Ising triangular-lattice fragment of five spins with a mode that stretches two bonds

With Pauli matrices X, Y, Z, and no cut-off on the quanta, whose energy is the unit,
H = h + a†a + gV(a + a†), g = 0.4,
h = 0.5(X₁ + X₂ + X₃ + X₄ + X₅) + 0.5(Z₁Z₂ + Z₁Z₃ + Z₂Z₃ + Z₂Z₄ + Z₂Z₅ + Z₃Z₄ + Z₄Z₅),
V = Z₁Z₃ + Z₂Z₄.
Enclose the lowest energy E.

Bounds are rounded outwards (lower ones down, upper ones up). Gaps come from the printed numbers.

h has the lowest level −3.070. With |A|² = A†A, dropping |a + gV|² leaves h − 0.16V² ≥ −3.476, where
V² = 2 + 2Z₁Z₂Z₃Z₄.
The bound ignores the commutators
C = [h, V] = −i(Y₁Z₃ + Z₁Y₃ + Y₂Z₄ + Z₂Y₄),
D = [V, C] = −2(X₁ + X₂ + X₃ + X₄),
C†C = 4 + 2(X₁X₃ + X₂X₄) + 2(Y₁Y₂Z₃Z₄ + Y₁Z₂Z₃Y₄ + Z₁Y₂Y₃Z₄ + Z₁Z₂Y₃Y₄).

Eigenstates have ⟨[H, Va]⟩ = ⟨(C − V)a − gV²⟩ = 0. Adding cg times this and its adjoint turns the square into |a + g(1 − c)V − gcC|², and leaves h − g²[(1 + c²)V² − c(1 − c)D + c²C†C]. Its lowest level, a lower bound on E for any c, is at least −3.400 at c = 0.1, −3.380 at 0.15, −3.371 at 0.2, −3.375 at 0.25 and −3.390 at 0.3 (near the best of eleven values tried, 10 ms in all). For c = 0.2 the operator is
h − 0.1664V² + 0.0256D − 0.0064C†C = −0.3584 + 0.4488(X₁ + X₂ + X₃ + X₄) + 0.5X₅ + 0.5(Z₁Z₂ + Z₁Z₃ + Z₂Z₃ + Z₂Z₄ + Z₂Z₅ + Z₃Z₄ + Z₄Z₅) − 0.0128(X₁X₃ + X₂X₄) − 0.0128(Y₁Y₂Z₃Z₄ + Y₁Z₂Z₃Y₄ + Z₁Y₂Y₃Z₄ + Z₁Z₂Y₃Y₄) − 0.3328Z₁Z₂Z₃Z₄.

The adiabatic bound works with the coordinate q = (a + a†)/2 instead. The zero-point energy of an oscillator of frequency κ gives a†a ≥ (1 − κ²)q² − (1 − κ)/2, and what is left can be minimized at each q. The lowest level of h + 0.8qV is concave in q, so it lies above its chords, and its slope is at most 1.6 in size. At q = −1, −0.8, …, 1 it is at least −3.681, −3.447, −3.249, −3.107, −3.044, −3.071, −3.176, −3.342, −3.549, −3.785, −4.04. With κ = 0.45 the worst piece is −2.841 − 1.18q + 0.7975q² − 0.275, at q ≈ 0.740, so E ≥ −3.553. A finer and wider grid gives −3.550 at κ = 0.45, and a coherent state at q = 0.55 gives E ≤ −3.191.

Ritz gives −3.237 with 1 quantum, −3.279 with 2 and −3.29051 with 4. From below, E ≥ x if every 32×32 pivot Fₙ = h + n − x − (n + 1)g²VFₙ₊₁⁻¹V is positive, where a completed square shows Fₙ ≥ n/2 for large n. With that and Ritz at 16 quanta, E is in [−3.2907633, −3.2907632] (60 ms). Relative to the shift from h's level (≈ 0.221) the gaps are 84% (square), 36% (commutator) and 117% (adiabatic).

uncertified means | h | V² | D | C†C
lowest level at c = 0 | −3.04 | 2.73 | 6.26 | 5.44
at c = 0.2 | −3.02 | 2.81 | 6.00 | 5.35
Ritz state, with ⟨a†a⟩ ≈ 0.21 | −2.94 | 2.80 | 5.61 | 6.38

As g varies, with the lower bounds on the left:
g | square | commutator (c) | adiabatic (κ) | E | coherent state
0.1 | −3.094 | −3.087 (0.2) | −3.130 (0.93) | [−3.081, −3.080] | −3.072
0.2 | −3.166 | −3.137 (0.2) | −3.224 (0.8) | [−3.116, −3.115] | −3.079
0.3 | −3.291 | −3.229 (0.2) | −3.360 (0.65) | [−3.181, −3.180] | −3.104
0.4 | −3.476 | −3.371 (0.2) | −3.550 (0.45) | [−3.291, −3.290] | −3.191
0.6 | −4.065 | −3.891 (0.2) | −4.187 (0.2) | [−3.782, −3.781] | −3.736
0.8 | −4.996 | −4.832 (0.15) | −5.213 (0.1) | [−4.754, −4.753] | −4.738